Four electrons on a sphere

Four electrons move on a continuous sphere of radius R = 0.2 bohr. In units of R and ħ²/mR², and with angular momenta l, H = Σ½lᵢ² + ΣV over six pairs, with V = 0.2/r along the chord r. E is the lowest level of symmetry ³F°.

Bounds are rounded outwards (lower ones down, upper ones up). Gaps come from the printed numbers.

Shells l = 0, 1, 2, 3, … have energies 0, 1, 3, 6, … This symmetry first occurs in the configuration s²pd, and has 1, 2, 4, 4, 1, 5, 13, … multiplets at kinetic energies 4, 6, 7, 8, 9, 10, 11, … So r ≤ 2 gives E ≥ 4 + 6 × 0.1 = 4.6.

In Legendre polynomials 1/r = ΣPₖ and r = 4/3 − (4/5)P₁ − (4/21)P₂ − (4/45)P₃ − … By exchange symmetry and angular momentum J, that state and the first of some other symmetries have these numbers of pairs.
pair | J | ⟨1/r⟩ = ⟨P₀⟩ + ⟨P₁⟩ + … | ⟨r⟩ | ³F° | ¹F° | ⁵Fᵉ | ³D°
s², symmetric | 0 | 1 | 4/3 | 1 | 1 | 0 | 0
sp, antisymmetric | 1 | 1 − 1/3 = 2/3 | 8/5 | 3/2 | 3/2 | 2 | 5/2
sp, symmetric | 1 | 1 + 1/3 = 4/3 | 16/15 | 1/2 | 1/2 | 0 | 1/2
sd, antisymmetric | 2 | 1 + 0 − 1/5 = 4/5 | 48/35 | 3/2 | 3/2 | 1 | 0
sd, symmetric | 2 | 1 + 0 + 1/5 = 6/5 | 136/105 | 1/2 | 1/2 | 0 | 0
p², antisymmetric | 1 | 1 + 0 − 1/5 = 4/5 | 48/35 | 0 | 0 | 1 | 3/2
p², symmetric | 2 | 1 + 0 + 1/25 = 26/25 | 232/175 | 0 | 0 | 0 | 3/2
pd, antisymmetric | 2 | 1 + 1/5 − 1/5 − 3/35 = 32/35 | 128/105 | 0 | 0 | 2/3 | 0
pd, antisymmetric | 3 | 1 − 2/5 + 2/35 − 3/245 = 158/245 | 1208/735 | 1 | 0 | 4/3 | 0
pd, symmetric | 3 | 1 + 2/5 + 2/35 + 3/245 = 72/49 | 736/735 | 0 | 1 | 0 | 0
For ³F°, first order is 4 + 0.2 × (1.0000 + 1.0000 + 0.6667 + 1.2000 + 0.6000 + 0.6449), so E ≤ 5.023. Bazley's V ≥ Π(ΠV⁻¹Π)⁻¹Π, with Π projecting on this configuration, puts 1/⟨r⟩ for ⟨1/r⟩, giving 4 + 0.2 × (0.7500 + 0.9375 + 0.4688 + 1.0938 + 0.3860 + 0.6084) ≈ 4.849. The untouched levels start at 6, so E ≥ 4.848.

Projecting V + c on all products under a kinetic cut leaves the others above cut − 6c. For example 1/(V + 3.6) ≈ 0.264 − 0.0120P₁ − 0.0107P₂ − 0.00968P₃ − … Against Rayleigh–Ritz there, relative to the Coulomb shift 1.01:
cut | multiplets | c | lower | upper | gap | time
7 | 3 | 0.3 | 4.932 | 5.019 | 8.6% | 20 ms
8 | 7 | 0.4 | 4.951 | 5.015 | 6.3% | 40 ms
11 | 17 | 0.9 | 4.975 | 5.011 | 3.6% | 70 ms
16 | 60 | 1.8 | 4.987 | 5.010 | 2.3% | 0.21 s
21 | 140 | 2.6 | 4.991 | 5.009 | 1.8% | 0.56 s
27 | 304 | 3.6 | 4.995 | 5.008 | 1.3% | 3.8 s
At the last cut c = 0 would give 4.973. Altogether 4.995 ≤ E ≤ 5.008. In the trial state's main configurations, the projected (and trial) state has weight 0.997 (0.996) in s²pd, 0.002 (0.002) in p³d and 0.001 (0.001) in spd², and its pairs average P₁ ≈ −0.136 (−0.137), P₂ ≈ −0.030 (−0.031) and P₃ ≈ −0.003 (−0.004).

The same method encloses those other symmetries' lowest levels.
symmetry | first in | first order | lowest level | against E
¹F° | s²pd | 4 + 0.2 × (1.0000 + 1.0000 + 0.6667 + 1.2000 + 0.6000 + 1.4694) ≈ 5.187 | [5.139, 5.167] | 0.131 to 0.172 above
⁵Fᵉ | sp²d | 5 + 0.2 × (1.3333 + 0.8000 + 0.8000 + 0.6095 + 0.8599) ≈ 5.881 | [5.87806, 5.87850] | 0.87006 to 0.88350 above
³D° | sp³ | 3 + 0.2 × (1.6667 + 0.6667 + 1.2000 + 1.5600) ≈ 4.019 | [3.987, 4.002] | 0.993 to 1.021 below